Smearing bounds for a quantum plasma of three species

Point charges Z fill space on a rigid background of charge density −3/(4πr_s³), with Coulomb forces, in Hartree units. We bound the ground-state energy per particle, ε, at r_s = 0.04, 0.3, 1 and 8.

Species | Fixed share | Z | Mass | Statistics
A | 0.1 | 3 | 1 | Fermi, two flavours
B | 0.8 | 4 | 3 | Bose
C | 0.1 | 5 | 4 | Fermi, one flavour

Bounds are rounded outwards (lower ones down, upper ones up), and each species' trial energy is rounded up. Gaps come from the printed numbers.

Following Lieb and Narnhofer, smear each charge over a radius R, with a share Q(y) of it within yR. By Newton's theorem that lowers the repulsion, and with the self-energies Z²α/R added the electrostatic energy is positive. Here α = (1 + ∫₀¹Q²/y² dy)/2. The background costs ZβR²/(2r_s³) more, with β = ∫₀¹y² dQ. The best R = r_s∛(Zα/β) bounds the potential energy by −cZ^(5/3)/r_s, where c = (3/2)∛(α²β).

(a) The density ∝ y²(1 + 4y)(1 − y²) has Q = (42/47)y⁵ + (140/47)y⁶ − (30/47)y⁷ − (105/47)y⁸, so Q²/y² = (1764/2209)y⁸ + (11760/2209)y⁹ + (17080/2209)y¹⁰ − (17220/2209)y¹¹ − (28500/2209)y¹² + (6300/2209)y¹³ + (11025/2209)y¹⁴. Then 2α = 1 + 196/2209 + 1176/2209 + 17080/24299 − 1435/2209 − 28500/28717 + 450/2209 + 735/2209 = 384873/315887, and β = 30/47 + 105/47 − 70/141 − 84/47 = 83/141. So ∛(α/β) = 1.011 and c ≤ 0.9035.

(b) The density ∝ (1 + y)(1 − y⁴)/y has Q = (21/22)y² + (7/11)y³ − (7/22)y⁶ − (3/11)y⁷, so Q²/y² = (441/484)y² + (147/121)y³ + (49/121)y⁴ − (147/242)y⁶ − (112/121)y⁷ − (42/121)y⁸ + (49/484)y¹⁰ + (21/121)y¹¹ + (9/121)y¹². Then 2α = 1 + 147/484 + 147/484 + 49/605 − 21/242 − 14/121 − 14/363 + 49/5324 + 7/484 + 9/1573 = 766577/519090, and β = 21/44 + 21/55 − 21/88 − 7/33 = 49/120. So ∛(α/β) = 1.218 and c ≤ 0.9092.

(c) The density ∝ y(1 + y²)(1 − y²) has Q = 2y⁴ − y⁸, so Q²/y² = 4y⁶ − 4y¹⁰ + y¹⁴. Then 2α = 1 + 4/7 − 4/11 + 1/15 = 1472/1155, and β = 4/3 − 4/5 = 8/15. So ∛(α/β) = 1.061 and c ≤ 0.9008.

The uniform ball has α = β = 3/5 and c = 9/10, the best of these. Here ⟨Z^(5/3)⟩ = 0.1 × 6.24025 + 0.8 × 10.0794 + 0.1 × 14.6201 = 10.1496, which one radius for all would raise to ∛(⟨Z²⟩²⟨Z⟩) = ∛(16.2² × 4) = 10.1632. Ideal Fermi seas bound the kinetic energy by (0.1 × 0.0944719 + 0.1 × 0.0374912)/r_s² = 0.0131963/r_s². From above, fermions take the best of a Fermi sea, a polarized one and a polarized determinant of Gaussians on a bcc lattice while bosons take a Bogoliubov state or a bcc crystal of Gaussians. The species are either mixed but independent, or apart in neutral domains, and the table has each one's energy per particle.

r_s | 0.04 | 0.3 | 1 | 8
ε ≥, uniform balls of one radius | −220.5 | −30.35 | −9.134 | −1.144
ε ≥, (a) | −221.1 | −30.43 | −9.157 | −1.147
ε ≥, (b) | −222.5 | −30.62 | −9.215 | −1.154
ε ≥, (c) | −220.4 | −30.33 | −9.130 | −1.143
ε ≥, uniform balls with R ∝ ∛Z | −220.2 | −30.31 | −9.122 | −1.142
A mixed | 29.0 (sea) | −3.56 (crystal) | −1.647 (crystal) | −0.263 (crystal)
B mixed | −76.3 (Bogoliubov) | −18.51 (crystal) | −6.832 (crystal) | −0.979 (crystal)
C mixed | −89.8 (crystal) | −18.21 (crystal) | −5.956 (crystal) | −0.792 (crystal)
ε ≤, mixed | −67.1 | −16.98 | −6.225 | −0.888
A apart | 260.6 (sea) | −3.62 (sea) | −3.002 (crystal) | −0.583 (crystal)
B apart | −81.8 (Bogoliubov) | −19.57 (crystal) | −7.292 (crystal) | −1.051 (crystal)
C apart | −117.2 (sea) | −33.42 (crystal) | −11.419 (crystal) | −1.563 (crystal)
ε ≤, apart | −51.1 | −19.36 | −7.275 | −1.055
best gap/(0.9⟨Z^(5/3)⟩/r_s) | 67% | 36% | 20% | 7.6%